A gap from dropping squares of the density: one C–H σ bond and two empty orbitals of [CH₂=CH···H···AlH₂]⁺ with H1 1.08 Å from C2 and 2.84 Å from Al

The reacting complex [CH₂=CH···H···AlH₂]⁺, with H1 1.08 Å from C2 and 2.84 Å from Al, in a straight line. It lies in the xy plane. We keep 2 electrons in 4 localized RHF/6-31G* orbitals, and freeze the other 28. Filled in the mean field: 1 = σ(H1–C2). Empty: 2 = σ*(H1–C2), 3 = pz(Al), 4 = p(Al).
H = Σ h_pq E_pq + ½ Σ (pq|rs) (E_pq E_rs − δ_qr E_ps), where E_pq = a†_p↑ a_q↑ + a†_p↓ a_q↓. It is defined by these rounded integrals, in millihartree, with h_pq = h_qp and (pq|rs) = (qp|rs) = (rs|pq). Any others are small, and are set to zero.
h11 = −1532, h22 = −596, h33 = −500, h44 = −571, h12 = −11, h14 = −63, h24 = 85
(11|11) = 681, (11|22) = 645, (11|33) = 160, (11|44) = 209, (22|22) = 662, (22|33) = 157, (22|44) = 204, (33|33) = 312, (33|44) = 282, (44|44) = 327
(12|12) = 157, (14|14) = 12, (24|24) = 5, (34|34) = 20
(11|12) = 11, (11|14) = 63, (22|12) = −5, (22|14) = 57, (22|24) = −3, (33|12) = 19, (33|14) = −13, (33|24) = 7, (44|12) = 32, (44|14) = −15, (44|24) = 6
(12|14) = −2, (12|24) = 19, (13|34) = −2, (14|24) = 1, (23|34) = 1

The aim is a proved window on the lowest singlet level of one symmetry, with a gap that comes from an operator below H whose levels can be written down. The exact low levels and their states were computed first, by diagonalization. No proof relies on them, but they were used to pose the problem, and help to choose the symmetry, where to start, which bounds to try or keep and when to stop. A ket such as |u00d⟩ is the normalized, spin-adapted configuration with those occupations n1, n2, …, where u and d are single electrons that raise and lower the running spin by ½ (Condon–Shortley phases, creators in orbital order). Numbers are shown rounded, so 0.00 need not be exactly zero, and bounds are rounded outwards. Any number whose inputs aren't all shown comes from unrounded values, and a list of the lowest or largest may stop within a tie.

Setting up
Every term of H conserves the parity of n3. E₁ ≤ E₂ ≤ … are the levels of H on the 7 singlet configurations of 2 electrons with n3 even.
Measure energies from ⟨2000|H|2000⟩ = 2h11 + (11|11) = −2·1532 + 681 = −2383. The mean field of |2000⟩, F_pq = h_pq + Σ_r n_r [(pq|rr) − ½(pr|rq)], has F11 = −851, F22 = 537, F33 = −180, F44 = −165 and F24 = 87.
The lowest diagonal energies:
  |2000⟩ at 0
  ⟨u00d|H|u00d⟩ = F44 − F11 − (11|44) + 2(14|14) = −165 + 851 − 209 + 2·12 = 501 (σ → p(Al))
  ⟨ud00|H|ud00⟩ = F22 − F11 − (11|22) + 2(12|12) = 537 + 851 − 645 + 2·157 = 1057 (σ → σ*)
  |0u0d⟩ at 1425, |0002⟩ at 1568

A trial state for E₁
Let ψ be the normalized lowest state in a trial space of selected configurations, with the mean μ (an upper bound), the residual r = (H − μ)ψ and the variance σ² = |r|². Select |2000⟩. Then μ = 0.0 and σ² = 24800. Adding a configuration f, with residual r and Δ = H_ff − μ, should lower μ by the second-order gain √(Δ²/4 + r²) − Δ/2 ≈ r²/Δ. Each addition cancels its share of σ², but brings new residuals.
Candidates to add:
  |0200⟩ (σ² → σ*²): r = 157, Δ = 1853, gain 13, share 99.4%
Add it. Then μ = −13.2 and σ² = 299. If the first level is E and the second is at least β > μ, then ⟨(H − E)(H − β)⟩ ≥ 0 gives Temple's bound E ≥ μ − σ²/(β − μ), whose last term is the loss.

Dropping every square
For any occupations ν, put ρ_pp = n_p − ν_p and, for p < q, ρ_pq = E_pq + E_qp. With a and b running over these pairs, H = c + Σ u_a ρ_a + W, where W = ½ Σ (a|b) ρ_a ρ_b and u_pq = h_pq + Σ_r [ν_r (pq|rr) − ½(pr|rq)]. Any part of W with a positive definite matrix is a sum of squares and can be dropped, as in Onsager's argument.
Take ν from |2000⟩, so that u_pq = F_pq + ½ Σ_r (ν_r − 1)(pr|rq):
  u11 = −851 + ½(681 − 157 − 12) = −595
  u22 = 537 + ½(157 − 662 − 5) = 282
  u33 = −180 + ½(−312 − 20) = −346
  u44 = −165 + ½(12 − 5 − 20 − 327) = −335
  u14 = 0 + ½(63 − 19 + 2 + 15) = 30.5
  u12 = 7.5, u24 = 84
There W has the mean ½ Σ (pq|pq)⟨ρ_pq²⟩ = 157 + 12 = 169, so c = −169. The rounded matrix (a|b) is positive definite, by an exact check, once 0.5 is added to each (pq|pq) with p < q. As ρ_pq² ≤ 4, this shows that W ≥ −½·0.5·4·6 = −6. That leaves the one-electron operator 1015 + Σ u_pq E_pq. Rotating the orbitals within each symmetry to diagonalize u turns its diagonal into −598.5, 293.4, −346.0 and −342.8. The lowest fillings in this sector:
  2000, one singlet: 1015 − 2·598.54 = −182.1
  1001, one singlet: −182.1 + 598.5 − 342.8 = 73.6
  0020, one singlet: −182.1 + 2·598.54 − 2·346.0 = 323.0
So E₁ ≥ −183 and E₂ ≥ 73. With β = 73, E₁ ≥ −13.208 − 299/86.2 = −16.68.

Keeping squares within bonds
To keep more, split the orbitals into pieces, and keep back from W some squares within single pieces. Borrow ½ε ρ_pq² for each pair across pieces, with ε the least whole number that makes the rest positive definite given Σ ρ_pp = 0. For such a pair u ρ_pq − ½ε ρ_pq² ≥ −(|u| + ε) m, where m can be n_p + n_q, 2 or 4 − n_p − n_q, and we take these for ν_p + ν_q below, at and above 2. What remains is a sum of independent pieces, whose levels add.
The pieces are (1,2), orbital 3 and orbital 4. With nothing kept, ε = 1 and level 2 is β = −60, with one electron in (1,2) and one electron in orbital 4. Each round scans a grid of multiples for each square, and a grid of changes to all of them at once. Each row is the best of one scan.
Changing these multiples of squares, with any others as they were (a negative one is borrowed):
  40(ρ12 − 0.1(ρ22 − ρ11))²: ε = 1, β = −20
  150(ρ11 + ρ22)²: ε = 10, β = 36
  −50ρ33²: ε = 1, β = −60
  10ρ44²: ε = 1, β = −50
  40(ρ12 − 0.1(ρ22 − ρ11))², 10(ρ11 + ρ22)², 10ρ33² and 10ρ44²: ε = 1, β = 0.3
Keep 150(ρ11 + ρ22)². Level 2 then has one electron in (1,2) and one electron in orbital 4.
Changing these multiples of squares:
  55(ρ12 − 0.1(ρ22 − ρ11))²: ε = 11, β = 85
  100(ρ11 + ρ22)²: ε = 5, β = 16
  −50ρ33²: ε = 10, β = 36
  −10ρ44²: ε = 9, β = 32
  60(ρ12 − 0.1(ρ22 − ρ11))²: ε = 12, β = 84
Keep 55(ρ12 − 0.1(ρ22 − ρ11))². Level 2 then has one electron in (1,2) and one electron in orbital 4. Another round finds nothing worth keeping.
Keeping 55(ρ12 − 0.1(ρ22 − ρ11))² + 150(ρ11 + ρ22)², an exact check allows ε = 11. The pairs across pieces take c to −274 and the u_pp to −595, 176, −368 and −441. Each piece's levels, for 0, 1, 2, … electrons:
  (1,2): 1792; 800, 1576; singlets 102, 991, 1671 and triplet 773; 381, 1157; 954
  orbital 3: 0; −368; −736
  orbital 4: 0; −441; −882
The lowest sums that can be a singlet:
  nothing excited: −274 + 102.2 + 0 + 0 = −171.8
  one electron in (1,2) and one electron in orbital 4: −274 + 800.3 + 0 − 441 = 85.3
  one electron in (1,2) and one electron in orbital 3: −274 + 800.3 − 368 + 0 = 158.3
So E₁ ≥ −172 and E₂ ≥ 85. With β = 85, E₁ ≥ −13.208 − 299/98.2 = −16.26.
Keeping the Coulomb terms was also tried, and gives β = 48 in the best try (computed), so it isn't used. Treating the lowest few configurations exactly was also tried, and gives β = 476 in the best try (computed), but the simpler bounds above are kept.

Improving the trial state for E₁
Candidates to add:
  |u00d⟩: r = −0.08383·26.87 = −2.253, Δ = 514, gain 0.0099, share 2%
  |0u0d⟩ (σ² → σ* p(Al)): r = −0.0838·116 − 0.996·2.83 = −12.54, Δ = 1438, gain 0.11, share 53%
  |0002⟩ (σ² → p(Al)²): r = 0.9965·12 − 0.084·5 = 11.54, Δ = 1581, gain 0.084, share 44.5%
Add |0u0d⟩ and |0002⟩, the best two of these for the window. Then μ = −13.420 and σ² = 5.47. So E₁ ≥ −13.420 − 5.47/98.4 = −13.476.

Result
So E₁ lies in [−13.476, −13.42], a window of 0.056. Diagonalization gives E₁ = −13.4274 and E₂ = 476 (computed).
Temple's loss with each β, for the states with σ² = 299 and 5.47:
  no squares kept, β = 73: 3.5 and 0.063
  squares within bonds, β = 85: 3.0 and 0.056
  the exact E₂, β = 476: 0.61 and 0.011

A second case: 4 electrons in 4 orbitals of [CH₂=CH···H···AlH₂]⁺ with H1 1.78 Å from C2 and 1.60 Å from Al

The reacting complex [CH₂=CH···H···AlH₂]⁺, with H1 1.78 Å from C2 and 1.60 Å from Al, in a straight line. Bond lengths in Å: C2–C3 1.32. We keep 4 electrons in 4 localized RHF/6-31G* orbitals, and freeze the other 26. Filled in the mean field: 1 = σ(C2–H1–Al), 2 = π(C2–C3). Empty: 3 = π*(C2–C3), 4 = σ*(H1–C2).
Now H has these integrals:
h11 = −1797, h22 = −1623, h33 = −1287, h44 = −1560, h14 = 65, h23 = −123
(11|11) = 528, (11|22) = 259, (11|33) = 247, (11|44) = 410, (22|22) = 474, (22|33) = 469, (22|44) = 428, (33|33) = 506, (33|44) = 411, (44|44) = 594
(12|12) = 4, (13|13) = 4, (14|14) = 99, (23|23) = 136, (24|24) = 17, (34|34) = 17
(11|14) = 82, (11|23) = 51, (22|14) = −77, (22|23) = 25, (33|14) = −74, (33|23) = −23, (44|14) = −76, (44|23) = 108
(12|13) = 4, (12|24) = −8, (12|34) = −7, (13|24) = −7, (13|34) = −7, (14|23) = −28, (24|34) = 15

The aim is a proved window on the lowest singlet level of one symmetry, with a gap that comes from an operator below H whose levels can be written down. Again the exact levels and states were used to pose the problem, and help to choose the symmetry, where to start, which bounds to try or keep and when to stop.

Setting up
Every term of H conserves the parity of n2 + n3. E₁ ≤ E₂ ≤ … are the levels of H on the 12 singlet configurations of 4 electrons with n2 + n3 even.
Measure energies from ⟨2200|H|2200⟩ = 2h11 + 2h22 + (11|11) + (22|22) + 4(11|22) − 2(12|12) = −2·1797 − 2·1623 + 528 + 474 + 4·259 − 2·4 = −4810. The mean field of |2200⟩ has F11 = −755, F22 = −635, F33 = 5 and F44 = 0, with the rest at most 1 in size.
The lowest diagonal energies:
  |2200⟩ at 0
  ⟨2ud0|H|2ud0⟩ = F33 − F22 − (22|33) + 2(23|23) = 5 + 635 − 469 + 2·136 = 443 (π → π*)
  ⟨u20d|H|u20d⟩ = −F11 − (11|44) + 2(14|14) = 755 − 410 + 2·99 = 543 (σ → σ*)
  |2020⟩ at 656

A trial state for E₁
Select |2200⟩. Then μ = 0.0 and σ² = 31200.
Candidates to add:
  |2020⟩ (π² → π*²): r = 136, Δ = 656, gain 27, share 59%
  |uudd⟩: r = −36, Δ = 874, gain 1.5, share 4%
  |udud⟩: r = 35, Δ = 660, gain 1.9, share 4%
  |0202⟩ (σ² → σ*²): r = 99, Δ = 1190, gain 8.2, share 31%
Add |2020⟩ and |0202⟩, the best two of these for μ. Then μ = −34.78 and σ² = 3150.

Dropping every square
Take ν from |2200⟩, so that u_pq = F_pq + ½ Σ_r (ν_r − 1)(pr|rq):
  u11 = −755 + ½(528 + 4 − 4 − 99) = −540.5
  u22 = −635 + ½(4 + 474 − 136 − 17) = −472.5
  u33 = 5 + ½(4 + 136 − 506 − 17) = −186.5
  u44 = 0 + ½(99 + 17 − 17 − 594) = −247.5
  u14 = 1 + ½(82 − 8 + 7 + 76) = 79.5
  u23 = 18.5
There W has the mean ½ Σ (pq|pq)⟨ρ_pq²⟩ = 4 + 99 + 136 + 17 = 256, so c = −256. The rounded matrix (a|b) is positive definite, by an exact check, once 0.5 is added to each (pq|pq) with p < q. As ρ_pq² ≤ 4, this shows that W ≥ −½·0.5·4·6 = −6. That leaves the one-electron operator 1764 + Σ u_pq E_pq. Rotating the orbitals within each symmetry to diagonalize u turns its diagonal into −560.7, −473.7, −185.3 and −227.3. The lowest fillings in this sector:
  2200, one singlet: 1764 − 2·560.68 − 2·473.69 = −304.7
  2110, one singlet: −304.75 + 473.69 − 185.3 = −16.4
  1201, one singlet: −304.75 + 560.68 − 227.3 = 28.6
So E₁ ≥ −305 and E₂ ≥ −17. With β = −17, E₁ ≥ −34.78 − 3155/17.8 = −213.

Keeping squares within bonds
The pieces are (1,4) and (2,3). With nothing kept, ε = 1 and level 2 is β = −59, with three electrons in (1,4) and one electron in (2,3).
Changing these multiples of squares:
  25(ρ14 − 0.8(ρ44 − ρ11))²: ε = 1, β = 3
  35(ρ23 − 0.2(ρ33 − ρ22))²: ε = 1, β = −21
  50(ρ11 + ρ44)²: ε = 1, β = −17
  15(ρ14 − 0.8(ρ44 − ρ11))², 15(ρ23 − 0.2(ρ33 − ρ22))² and 25(ρ11 + ρ44)²: ε = 1, β = 25
Keep 15(ρ14 − 0.8(ρ44 − ρ11))², 15(ρ23 − 0.2(ρ33 − ρ22))² and 25(ρ11 + ρ44)². Level 2 then has three electrons in (1,4) and one electron in (2,3). Another round finds nothing worth keeping.
Keeping 15(ρ14 − 0.8(ρ44 − ρ11))² + 15(ρ23 − 0.2(ρ33 − ρ22))² + 25(ρ11 + ρ44)², an exact check allows ε = 1. The pairs across pieces take c to −260 and the u_pp to −539.5, −471.5, −187.5 and −248.5. Each piece's levels, for 0, 1, 2, … electrons:
  (1,4): 1217; 586, 960; singlets 13, 405, 767 and triplet 329; −202, 172; −359
  (2,3): 945; 487, 776; singlets 27, 347, 609 and triplet 286; −172, 117; −373
The lowest sums that can be a singlet:
  nothing excited: −260 + 12.6 + 27.5 = −219.9
  three electrons in (1,4) and one electron in (2,3): −260 − 201.6 + 487 = 25.4
  the second singlet of (2,3): −260 + 13 + 347 = 100.0
So E₁ ≥ −220 and E₂ ≥ 25. With β = 25, E₁ ≥ −34.78 − 3150/59.8 = −88.

Keeping the Coulomb terms
For a diagonal bound, keep back C = ½κ Σ (pp|qq) ρ_pp ρ_qq − ½η Σ ρ_pp² from W, and borrow ½ε ρ_pq² for each p < q, with ε large enough that the rest is positive definite given Σ ρ_pp = 0. Since ρ_pq is at most m = 2 − |n_p + n_q − 2| in size, H is at least the diagonal B = c + Σ u_pp ρ_pp + C − Σ |u_pq| m − ½ε Σ m². Scan 21 pairs of κ and η. With β for level 2 of B, these rows have the best pair and some others:
  κ = 0 and η = 0: ε = 0.5, β = −169
  κ = 0.5 and η = 0: ε = 82.5, β = −779.5
  κ = 0.8 and η = 0: ε = 413, β = −4695
  κ = 1 and η = 5: ε = 3689.5, β = −43990
  κ = 1 and η = 10: ε = 1799.5, β = −21320
  κ = 1 and η = 20: ε = 855, β = −10006
  κ = 1 and η = 40: ε = 383, β = −4382
With κ = 0 and η = 0, an exact check allows ε = 0.5, and B is lowest in this sector for these occupations:
  2200, one singlet: −256 + 0 + 0 − 196 − 4 = −456
  2110, one singlet: −256 + 286 + 0 − 196 − 3 = −169
  1201, one singlet: −256 + 293 + 0 − 196 − 3 = −162
So E₁ ≥ −456 and E₂ ≥ −169. With β = −169, which isn't above μ, there's no bound yet.

Giving the squares back to the lowest configurations
On |2200⟩, |2ud0⟩, |u20d⟩, |2020⟩, |uudd⟩, |udud⟩ and |0202⟩, B is −456, −169, −162, 116, 121, 121 and 130, whereas H_ff is 0, 443, 543, 656, 874, 660 and 1190. On the rest, B ≥ 189. Of five such sets of lowest configurations that were tried, this one best combines a wide gap with a small matrix.
Let i and j run over a model space, and on the span of the other configurations let H be at least a diagonal matrix with entries b_f > e. Completing the square in their amplitudes folds them into the effective Hamiltonian M_ij = H_ij − Σ_f H_if H_fj/(b_f − e) (Löwdin's partitioning). As H − e has no more negative eigenvalues than M − e, and M falls as e rises, level k is at least the lesser of e and M's k-th eigenvalue.
Fold into |2200⟩, |2ud0⟩, |u20d⟩, |2020⟩, |uudd⟩, |udud⟩ and |0202⟩, with b_f = B_f and e = 180. This e is a round value near the best one, which was found numerically. The largest terms:
  |2002⟩: couplings 17, 21, 11, 17, 12, −7, 4; H_ff = 660, b_f − e = 10
  |u02d⟩: couplings 0, −49, 136, 8.5, 11, 9.2, 0; H_ff = 1189, b_f − e = 230
  |0220⟩: couplings 4, −5.7, −9.9, 4, 12, −7, 17; H_ff = 1574, b_f − e = 268
  |0ud2⟩: couplings 0, 99, −49, 0, −189, 110, 146; H_ff = 1623, b_f − e = 237
  |0022⟩: couplings 0, 0, 0, 99, −36, 35, 136; H_ff = 1826, b_f − e = 522
Then:
  M11 = 0 − 17²/10 − 4²/268 = −29
  M22 = 443 − 21²/10 − 99²/237 − 49²/230 − … = 346
  M33 = 543 − 136²/230 − 11²/10 − 49²/237 − … = 439
  M44 = 656 − 17²/10 − 99²/522 − 8.5²/230 − … = 608
  M57 = −48 + 189·146/237 + 36·136/522 − 12·4/10 + … = 71
M's lower triangle:
  |2200⟩: −29
  |2ud0⟩: −36, 346
  |u20d⟩: −18, −24, 439
  |2020⟩: 107, −102, −24, 608
  |uudd⟩: −57, 59, −2, −63, 706
  |udud⟩: 47, −33, −23, 19, −87, 601
  |0202⟩: 92, −69, −196, −33, 71, −60, 1062
Its lowest eigenvalues are −61, 274, 404, 554 and 605. So E₂ ≥ 180. With β = 180, E₁ ≥ −34.78 − 3150/215 = −49.5.

Improving the trial state for E₁
Candidates to add:
  |2ud0⟩: r = 0.193·68 = 13.1, Δ = 478, gain 0.36, share 5%
  |2002⟩: r = 0.978·17 − 0.19·17 − 0.079·4 = 13, Δ = 695, gain 0.24, share 5%
  |u20d⟩: r = 0.079·222 + 0.978·1.4 = 19, Δ = 578, gain 0.62, share 11%
  |uudd⟩ (σ π → π* σ*): r = −0.978·36.4 + 0.193·48.5 + 0.079·48 = −22.4, Δ = 909, gain 0.55, share 16%
  |udud⟩: r = 0.978·35 − 0.19·14 − 0.079·14 = 30, Δ = 695, gain 1.3, share 29%
  |0022⟩ (σ² π² → π*² σ*²): r = −0.1926·99 − 0.079·136 = −29.8, Δ = 1861, gain 0.48, share 28%
Add all but |2002⟩ and |uudd⟩, the best four of these for the window. Then μ = −37.97 and σ² = 830. So E₁ ≥ −37.974 − 830/218 = −41.79. Choosing by gain gives μ = −37.785, σ² = 841, E₁ ≥ −41.65. From here, aim for a window of at most 0.5 on E₁.
Candidates to add:
  |2002⟩: r = 12.1, Δ = 698, gain 0.21, share 18%
  |uudd⟩: r = −16, Δ = 912, gain 0.28, share 31%
  |u02d⟩: r = −10.1, Δ = 1227, gain 0.083, share 12%
  |0ud2⟩: r = −17.7, Δ = 1661, gain 0.19, share 38%
This step's goal is to bring the window on E₁ below 0.46. Steps of fewer configurations were tried first, but the best of each size falls short of that. Add them all. Then μ = −38.8621 and σ² = 7.54. So E₁ ≥ −38.8621 − 7.54/219 = −38.8966.

Result
So E₁ lies in [−38.8966, −38.8621], a window of 0.0345. Diagonalization gives E₁ = −38.86679 and E₂ = 388 (computed).
Temple's loss with each β, for the states with σ² = 3150 and 7.54:
  no squares kept, β = −17: 180 and 0.345
  squares within bonds, β = 25: 53 and 0.12
  Coulomb terms, β = −169: no bound
  folding, β = 180: 15 and 0.034
  the exact E₂, β = 388: 7.5 and 0.018